Power iteration with two-sided bounds for hard-core bosons on two squares that share a corner

The bonds ⟨ij⟩ are 1–2, 1–3, 2–4, 3–4, 4–5, 4–6, 5–7, 6–7. N bosons, at most one to a site, have H = Σ [V nᵢnⱼ − t(bᵢ†bⱼ + bⱼ†bᵢ)]. Enclose the lowest eigenvalue E₀ for
  (a) N = 2; t = 1 on 1–2, 1–3, 5–7, 6–7 and 3 elsewhere; V = −4 on 1–2, 1–3, 5–7, 6–7 and 1 elsewhere
  (b) N = 2; t = 1; V = 3
  (c) N = 2; t = 2 on 1–2, 1–3, 5–7, 6–7 and 1 elsewhere; V = 4 on 1–2, 1–3, 5–7, 6–7 and −1 elsewhere
  (d) N = 2; t = 1; V = −2 on 1–2, 1–3, 5–7, 6–7 and 3 elsewhere

Bounds are rounded outwards (lower ones down, upper ones up). Percentages come from the rounded numbers as printed.

(a) No off-diagonal element is positive, so by Perron–Frobenius some ground state is nonnegative and has every symmetry. Up to the site permutations (1 7)(2 5 3 6) and (2 3), the amplitudes (with their weights) are ψ₁ on 1100000 (4), ψ₂ on 1001000 (2), ψ₃ on 1000100 (4), ψ₄ on 1000001 (1), ψ₅ on 0110000 (2), ψ₆ on 0101000 (4), ψ₇ on 0100100 (4). The weight w counts the configurations that share an amplitude. H is symmetric for the squared norm Σ wψ², and ⟨H⟩ = Σ wψ(Hψ)/Σ wψ². On the amplitudes, H acts as
  (Hψ)₁ = −4ψ₁ − 3ψ₂ − ψ₅
  (Hψ)₂ = −6ψ₁ − 6ψ₃ − 2ψ₆
  (Hψ)₃ = −3ψ₂ − ψ₄ − 2ψ₇
  (Hψ)₄ = −4ψ₃
  (Hψ)₅ = −2ψ₁ − 6ψ₆
  (Hψ)₆ = −ψ₂ − 3ψ₅ + ψ₆ − 6ψ₇
  (Hψ)₇ = −2ψ₃ − 6ψ₆

For any positive ψ, E₀ lies between the least and the greatest ratio Hψ/ψ (Collatz–Wielandt), taken entry by entry. A well-chosen constant minus H amplifies the ground state. Apply 2 − H repeatedly, removing common factors. Each row gives valid bounds, rounded outwards, with the first entry that sets each, and the best are kept:
ψ | Hψ | least ratio | greatest ratio
(1, 1, 1, 1, 1, 1, 1) | (−8, −14, −6, −4, −8, −9, −8) | −14.0000 (ψ₂) | −4.0000 (ψ₄)
(10, 16, 8, 6, 10, 11, 10) | (−98, −130, −74, −32, −86, −95, −82) | −9.8000 (ψ₁) | −5.3333 (ψ₄)
(118, 162, 90, 44, 106, 117, 102) | (−1064, −1482, −734, −360, −938, −975, −882) | −9.1482 (ψ₂) | −8.1555 (ψ₃)
The last ψ has ⟨H⟩ = (−502208 − 480168 − 264240 − 15840 − 198856 − 456300 − 359856)/(55696 + 52488 + 32400 + 1936 + 22472 + 54756 + 41616) ≤ −8.7137.

Hence −9.1482 ≤ E₀ ≤ −8.7137, a gap of 9.2% of the trial energy's depth below the best unsymmetrized configuration (at −4). Numerically (uncertified) E₀ ≈ −8.7390, so the lower bound has 94% of the slack.

(b) Now
  (Hψ)₁ = 3ψ₁ − ψ₂ − ψ₅
  (Hψ)₂ = −2ψ₁ − 2ψ₃ − 2ψ₆
  (Hψ)₃ = −ψ₂ − ψ₄ − 2ψ₇
  (Hψ)₄ = −4ψ₃
  (Hψ)₅ = −2ψ₁ − 2ψ₆
  (Hψ)₆ = −ψ₂ − ψ₅ + 3ψ₆ − 2ψ₇
  (Hψ)₇ = −2ψ₃ − 2ψ₆

Apply 3 − H repeatedly:
ψ | Hψ | least ratio | greatest ratio
(1, 1, 1, 1, 1, 1, 1) | (1, −6, −4, −4, −4, −1, −4) | −6.0000 (ψ₂) | 1.0000 (ψ₁)
(2, 9, 7, 7, 7, 4, 7) | (−10, −26, −30, −28, −12, −18, −22) | −5.0000 (ψ₁) | −1.7142 (ψ₅)
(16, 53, 51, 49, 33, 30, 43) | (−38, −194, −188, −204, −92, −82, −162) | −4.1633 (ψ₄) | −2.3750 (ψ₁)
(86, 353, 341, 351, 191, 172, 291) | (−286, −1198, −1286, −1364, −516, −610, −1026) | −3.8861 (ψ₄) | −2.7015 (ψ₅)
The last ψ has ⟨H⟩ = −4988096/1397149 ≤ −3.5701.

Hence −3.8861 ≤ E₀ ≤ −3.5701, a gap of 8.9% of the trial energy's depth below the best unsymmetrized configuration (at 0). Numerically E₀ ≈ −3.5986, so the lower bound has 91% of the slack.

(c) Now
  (Hψ)₁ = 4ψ₁ − ψ₂ − 2ψ₅
  (Hψ)₂ = −2ψ₁ − 2ψ₃ − 4ψ₆
  (Hψ)₃ = −ψ₂ − 2ψ₄ − 4ψ₇
  (Hψ)₄ = −8ψ₃
  (Hψ)₅ = −4ψ₁ − 2ψ₆
  (Hψ)₆ = −2ψ₂ − ψ₅ − ψ₆ − 2ψ₇
  (Hψ)₇ = −4ψ₃ − 2ψ₆

Apply 3 − H repeatedly:
ψ | Hψ | least ratio | greatest ratio
(1, 1, 1, 1, 1, 1, 1) | (1, −8, −7, −8, −6, −6, −6) | −8.0000 (ψ₂) | 1.0000 (ψ₁)
(2, 11, 10, 11, 9, 9, 9) | (−21, −60, −69, −80, −26, −58, −58) | −10.5000 (ψ₁) | −2.8888 (ψ₅)
(27, 93, 99, 113, 53, 85, 85) | (−91, −592, −659, −792, −278, −494, −566) | −7.0089 (ψ₄) | −3.3703 (ψ₁)
The last ψ has ⟨H⟩ = (−9828 − 110112 − 260964 − 89496 − 29468 − 167960 − 192440)/(2916 + 17298 + 39204 + 12769 + 5618 + 28900 + 28900) ≤ −6.3439.

Hence −7.0089 ≤ E₀ ≤ −6.3439, a gap of 12% of the trial energy's depth below the best unsymmetrized configuration (at −1). Numerically E₀ ≈ −6.4495, so the lower bound has 84% of the slack.

(d) Now
  (Hψ)₁ = −2ψ₁ − ψ₂ − ψ₅
  (Hψ)₂ = −2ψ₁ − 2ψ₃ − 2ψ₆
  (Hψ)₃ = −ψ₂ − ψ₄ − 2ψ₇
  (Hψ)₄ = −4ψ₃
  (Hψ)₅ = −2ψ₁ − 2ψ₆
  (Hψ)₆ = −ψ₂ − ψ₅ + 3ψ₆ − 2ψ₇
  (Hψ)₇ = −2ψ₃ − 2ψ₆

Apply 3 − H repeatedly:
ψ | Hψ | least ratio | greatest ratio
(1, 1, 1, 1, 1, 1, 1) | (−4, −6, −4, −4, −4, −1, −4) | −6.0000 (ψ₂) | −1.0000 (ψ₆)
(7, 9, 7, 7, 7, 4, 7) | (−30, −36, −30, −28, −22, −18, −22) | −4.5000 (ψ₆) | −3.1428 (ψ₅)
(51, 63, 51, 49, 43, 30, 43) | (−208, −264, −198, −204, −162, −102, −162) | −4.1905 (ψ₂) | −3.4000 (ψ₆)
(361, 453, 351, 351, 291, 192, 291) | (−1466, −1808, −1386, −1404, −1106, −750, −1086) | −4.0610 (ψ₁) | −3.7319 (ψ₇)
The last ψ has ⟨H⟩ = −8677496/2203249 ≤ −3.9384.

Hence −4.0610 ≤ E₀ ≤ −3.9384, a gap of 6.3% of the trial energy's depth below the best unsymmetrized configuration (at −2). Numerically E₀ ≈ −3.9435, so the lower bound has 96% of the slack.